Closed-walk bounds for the Γ-matrix Kitaev model on a five-coordinated trigonal net, K = (3, 1, 2)

Spins 3/2, each with five anticommuting Hermitian matrices Γ that square to 1, sit on an infinite five-coordinated trigonal net. Its 3D cell has six sites (A1 to A6), and A3(0,0,−1) is A3 shifted by (0,0,−1) cells. Each cell's 15 bonds form three symmetry classes:
class 1, K₁ = 3: A1–A5, A2–A3, A4–A6 (making dimers)
class 2, K₂ = 1: A1–A3(0,0,−1), A1–A6, A2–A4(0,−1,−1), A2–A5(−1,−1,1), A3–A6(0,0,−1), A4–A5(−1,0,0) (making chains)
class 3, K₃ = 2: A1–A2, A1–A2(1,1,0), A3–A4, A3–A4(0,−1,0), A5–A6(0,0,−1), A5–A6(1,0,−1) (making chains)
A site uses a different Γ for each of its bonds in H = Σ K ΓᵢΓⱼ. Bound the ground-state energy per site, e, without assuming a flux sector.

Bounds are rounded outwards (lower ones down, upper ones up). Gaps come from the printed bounds.

Kitaev's mapping turns H into free Majorana fermions with conserved bond signs uᵢⱼ = −uⱼᵢ = ±1. For the best signs, e = −⟨|ε|⟩/2, averaged over the eigenvalues ε of Mᵢⱼ = iKuᵢⱼ. Row sums show |ε| ≤ 9. The moments μₙ = ⟨εⁿ⟩ count closed walks, and odd loops cancel against their reverses. Let w₁, w₂, w₃, w₄ be the mean product of iu around these loops, from −1 (π flux) to 1:
w₁: A3–A4–A5(−1,0,0)–A6(0,0,−1), three squares a cell
w₂: A1–A5–A6(0,0,−1)–A5(−1,0,0)–A4–A6, six hexagons a cell
w₃: A1–A5–A6(0,0,−1)–A3–A4–A6, six hexagons a cell
w₄: A1–A6–A5(−1,0,1)–A2(0,1,0)–A4(0,0,−1)–A3(0,0,−1), three hexagons a cell
With ΣK² = 19 at A1,
  μ₂ = 19
  μ₄ = 607 + 16w₁
  μ₆ = 22903 + 1584w₁ + 432w₂ + 432w₃ + 24w₄
  μ₈ = 940799 + 113760w₁ + 49536w₂ + 49536w₃ + 3264w₄ + 21032v
where −1 ≤ v ≤ 1 averages the 102 further loops a cell that 8 steps can trace.

Cauchy–Schwarz gives e ≥ −√μ₂/2 ≥ −2.1795. An even polynomial that touches t = |ε| from above at 3 and 6 uses more:
  32076 + 6075t² − 108t⁴ + t⁶ − 26244t = (t − 3)²(t − 6)²(99 + 18t + t²) ≥ 0.
Averaging gives 26244⟨|ε|⟩ ≤ 104848 − 144w₁ + 432w₂ + 432w₃ + 24w₄, which is at most 105880, at w₁ = −1, w₂ = 1, w₃ = 1 and w₄ = 1. So e ≥ −13235/6561 > −2.0173.

For a trial sector, take u = 1 along each bond as listed, but −1 on A1–A5, A3–A6(0,0,−1), A3–A4(0,−1,0), A5–A6(1,0,−1), A2(0,1,0)–A3(0,1,0) and A1(0,1,0)–A3(0,1,−1), repeated by (1,2,0), (1,0,0) and (0,0,1). Then w₁ = −1, w₂ = 1/3, w₃ = −1/3 and w₄ = 1, and this sector has μ₄ = 591 and μ₆ = 21343. Hölder's inequality gives e ≤ −√(μ₂³/μ₄)/2 ≤ −1.7033, and polynomials under |ε| of degree 8 and 32 give −1.8530 and −1.9451. An uncertified band sum is −1.9506.

Any even polynomial above |ε| on [0, 9] bounds e from below once every loop is given its worst flux. A linear program picks one of each degree, and Sturm's theorem checks it. The last two columns describe the uncertified optimum, and like the gap they use the loop relations.
degree | loop types | e ≥ | with loop relations | relative gap to −1.9451 | touches at t | w₁, w₂, w₃, w₄
2 | 0 | −2.1795 | −2.1795 | 12% | 4.4 | –
4 | 1 | −2.0989 | −2.0989 | 7.9% | 3.9, 9.0 | −1
6 | 4 | −2.0149 | −2.0047 | 3.1% | 2.9, 6.6 | 1, 1, 1, 1
8 | 23 | −2.0073 | −1.9915 | 2.4% | 2.6, 6.1, 9.0 | 0, 0, 1, 0
10 | 181 | −2.0002 | −1.9738 | 1.5% | 2.1, 5.1, 6.9 | −0.32, 0.34, 0.34, 0.32
Loops of types 1 and 2 merge into one of type 3, whose sign is their product. That relation requires −w₁ + w₂ + w₃ ≤ 1. Without the relations, the optimum at degree 6 has w₁ = −1, w₂ = 1 and w₃ = 1, which makes the left side 3.

The best lower bound is the table's entry for degree 10 with loop relations, from a separate polynomial that isn't printed. So −1.9738 ≤ e ≤ −1.9451. The 0.0287 between the bounds is too wide for this energy argument to fix the sign of w₁, w₂ or w₃. Only w₁, w₂ and w₃ were tested in this way.